Single positivity conditions for spinless fermions on a graph of five sites and five bonds

The c are fermion operators, and n = c†c. There are N particles. Enclose the lowest eigenvalue E₀ of
  (a) H = 8n₁n₂ + 8n₂n₃ + 3n₂n₄ + 3n₂n₅ + 8n₄n₅ − (c†₁c₂ + c†₂c₃ + c†₂c₄ + c†₂c₅ − c†₄c₅ + h.c.); N = 3
  (b) H = 4n₁n₂ + 4n₂n₃ + 4n₂n₄ + 4n₂n₅ + 4n₄n₅ + (c†₁c₂ + c†₂c₃ + c†₂c₄ + c†₂c₅ + c†₄c₅ + h.c.); N = 3

Bounds are rounded outwards (lower ones down, upper ones up). Percentages come from the rounded numbers as printed.

(a) H is unchanged by complex conjugation and the site permutations (1 3) and (4 5). Average the ground state over the group that these generate, and write ≃ between operators that then have equal means. Then H ≃ −4c†₁c₂ − 4c†₂c₄ + 2c†₄c₅ + 16n₁n₂ + 6n₂n₄ + 8n₄n₅. The aim is to write this as a constant plus positive multiples of operators P with ⟨P⟩ ≥ 0. Below, |A|² is A†A. The standard conditions D, Q and G are A†A for A made of cc, c†c† and c†c, while T1 and T2 are A†A + AA† for ccc and c†cc.

With inequalities on single sites and bonds, the operators are
  P₁ = Σn − 3 ≃ −3 + 2n₁ + n₂ + 2n₄ (mean 0)
  P₂ = n₁n₂ (D)
  P₃ = (1 − n₁)(1 − n₂) = 1 − n₁ − n₂ + n₁n₂ (Q)
  P₄ = |n₁(1 − n₂) − 2c†₁c₂|² = n₁ + 4n₂ − 5n₁n₂ − (2c†₁c₂ + h.c.) ≃ n₁ + 4n₂ − 4c†₁c₂ − 5n₁n₂
  P₅ = |n₁(1 − n₂) − 3c†₁c₂|² = n₁ + 9n₂ − 10n₁n₂ − (3c†₁c₂ + h.c.) ≃ n₁ + 9n₂ − 6c†₁c₂ − 10n₁n₂
  P₆ = n₂n₄ (D)
  P₇ = |2n₂(1 − n₄) − c†₂c₄|² = 4n₂ + n₄ − 5n₂n₄ − (2c†₂c₄ + h.c.) ≃ 4n₂ + n₄ − 4c†₂c₄ − 5n₂n₄
  P₈ = (1 − n₄)(1 − n₅) = 1 − n₄ − n₅ + n₄n₅ ≃ 1 − 2n₄ + n₄n₅ (Q)
  P₉ = |n₄(1 − n₅) + c†₄c₅|² = n₄ + n₅ − 2n₄n₅ + (c†₄c₅ + h.c.) ≃ 2n₄ + 2c†₄c₅ − 2n₄n₅
Then 14H ≃ 119P₁ + 60P₂ + 249P₃ + 5P₄ + 6P₅ + 154P₆ + 14P₇ + 140P₈ + 14P₉ − 32, so E₀ ≥ −16/7 ≥ −2.2858.

Allowing triangles too, the new operators are
  P₁₀ = |n₁(1 − n₂) − 5c†₁c₂|² = n₁ + 25n₂ − 26n₁n₂ − (5c†₁c₂ + h.c.) ≃ n₁ + 25n₂ − 10c†₁c₂ − 26n₁n₂
  P₁₁ = |c₂ − c₄ − c₅|² = n₂ + n₄ + n₅ − (c†₂c₄ + c†₂c₅ − c†₄c₅ + h.c.) ≃ n₂ + 2n₄ − 4c†₂c₄ + 2c†₄c₅
  P₁₂ = n₂n₄n₅ + (1 − n₂)(1 − n₄)(1 − n₅) = 1 − n₂ − n₄ − n₅ + n₂n₄ + n₂n₅ + n₄n₅ ≃ 1 − n₂ − 2n₄ + 2n₂n₄ + n₄n₅ (T1)
Then 32H ≃ 224P₁ + 366P₂ + 462P₃ + 3P₅ + 160P₈ + 11P₁₀ + 32P₁₁ + 96P₁₂ − 46, so E₀ ≥ −23/16 = −1.4375.

For an upper bound, fill the orthogonal orbitals (−1, 0, 1, 0, 0), (0, 0, 0, 1, −1) and (4, 1, 4, 0, 0). Then γᵢⱼ = ⟨c†ᵢcⱼ⟩ is the sum of vᵢvⱼ/|v|² over the orbitals v, so γ₁₁ = γ₃₃ = 65/66, γ₂₂ = 1/33, γ₄₄ = γ₅₅ = 1/2, γ₁₂ = γ₂₃ = 4/33, γ₂₄ = γ₂₅ = 0, γ₄₅ = −1/2. By Wick's theorem, ⟨nᵢnⱼ⟩ = γᵢᵢγⱼⱼ − γᵢⱼ², so ⟨n₁n₂⟩ = ⟨n₂n₃⟩ = ⟨n₂n₄⟩ = ⟨n₂n₅⟩ = 1/66, ⟨n₄n₅⟩ = 0. This gives −4·(4/33) + 2·(−1/2) = −49/33 from the hopping and 22·(1/66) = 1/3 from the interaction. So ⟨H⟩ = −38/33 ≤ −1.1515.

Hence −1.4375 ≤ E₀ ≤ −1.1515, a gap of 19% of the energy that the trial state gains by hopping (1.485). Numerically (uncertified) E₀ ≈ −1.1824, so the lower bound has 89% of the slack.

(b) Average as before. Then H ≃ 4c†₁c₂ + 4c†₂c₄ + 2c†₄c₅ + 8n₁n₂ + 8n₂n₄ + 4n₄n₅.

With inequalities on single sites and bonds, the operators are
  P₁ = Σn − 3 ≃ −3 + 2n₁ + n₂ + 2n₄ (mean 0)
  P₂ = n₁n₂ (D)
  P₃ = (1 − n₁)(1 − n₂) = 1 − n₁ − n₂ + n₁n₂ (Q)
  P₄ = |n₁(1 − n₂) + c†₁c₂|² = n₁ + n₂ − 2n₁n₂ + (c†₁c₂ + h.c.) ≃ n₁ + n₂ + 2c†₁c₂ − 2n₁n₂
  P₅ = |n₁(1 − n₂) + 2c†₁c₂|² = n₁ + 4n₂ − 5n₁n₂ + (2c†₁c₂ + h.c.) ≃ n₁ + 4n₂ + 4c†₁c₂ − 5n₁n₂
  P₆ = n₂n₄ (D)
  P₇ = |n₂(1 − n₄) + c†₂c₄|² = n₂ + n₄ − 2n₂n₄ + (c†₂c₄ + h.c.) ≃ n₂ + n₄ + 2c†₂c₄ − 2n₂n₄
  P₈ = (1 − n₄)(1 − n₅) = 1 − n₄ − n₅ + n₄n₅ ≃ 1 − 2n₄ + n₄n₅ (Q)
  P₉ = |n₄(1 − n₅) + c†₄c₅|² = n₄ + n₅ − 2n₄n₅ + (c†₄c₅ + h.c.) ≃ 2n₄ + 2c†₄c₅ − 2n₄n₅
Then 3H ≃ 12P₁ + 10P₂ + 28P₃ + 2P₄ + 2P₅ + 36P₆ + 6P₇ + 18P₈ + 3P₉ − 10, so E₀ ≥ −10/3 ≥ −3.3334.

Allowing triangles too, the new operators are
  P₁₀ = |n₁(1 − n₂) + 3c†₁c₂|² = n₁ + 9n₂ − 10n₁n₂ + (3c†₁c₂ + h.c.) ≃ n₁ + 9n₂ + 6c†₁c₂ − 10n₁n₂
  P₁₁ = |n₁(1 − n₂) + 5c†₁c₂|² = n₁ + 25n₂ − 26n₁n₂ + (5c†₁c₂ + h.c.) ≃ n₁ + 25n₂ + 10c†₁c₂ − 26n₁n₂
  P₁₂ = |c₂ + c₄ + c₅|² = n₂ + n₄ + n₅ + (c†₂c₄ + c†₂c₅ + c†₄c₅ + h.c.) ≃ n₂ + 2n₄ + 4c†₂c₄ + 2c†₄c₅
  P₁₃ = n₂n₄n₅ + (1 − n₂)(1 − n₄)(1 − n₅) = 1 − n₂ − n₄ − n₅ + n₂n₄ + n₂n₅ + n₄n₅ ≃ 1 − n₂ − 2n₄ + 2n₂n₄ + n₄n₅ (T1)
Then 16H ≃ 48P₁ + 138P₂ + 106P₃ + 9P₁₀ + P₁₁ + 16P₁₂ + 64P₁₃ − 26, so E₀ ≥ −13/8 = −1.625.

For an upper bound, fill the orthogonal orbitals (−1, 0, 1, 0, 0), (0, 0, 0, 1, −1) and (4, −1, 4, 0, 0). Then γ₁₁ = γ₃₃ = 65/66, γ₂₂ = 1/33, γ₄₄ = γ₅₅ = 1/2, γ₁₂ = γ₂₃ = −4/33, γ₂₄ = γ₂₅ = 0, γ₄₅ = −1/2. By Wick's theorem, ⟨n₁n₂⟩ = ⟨n₂n₃⟩ = ⟨n₂n₄⟩ = ⟨n₂n₅⟩ = 1/66, ⟨n₄n₅⟩ = 0. This gives 4·(−4/33) + 2·(−1/2) = −49/33 from the hopping and 16·(1/66) = 8/33 from the interaction. So ⟨H⟩ = −41/33 ≤ −1.2424.

Hence −1.625 ≤ E₀ ≤ −1.2424, a gap of 26% of the energy that the trial state gains by hopping (1.485). Numerically E₀ ≈ −1.2540, so the lower bound has 97% of the slack.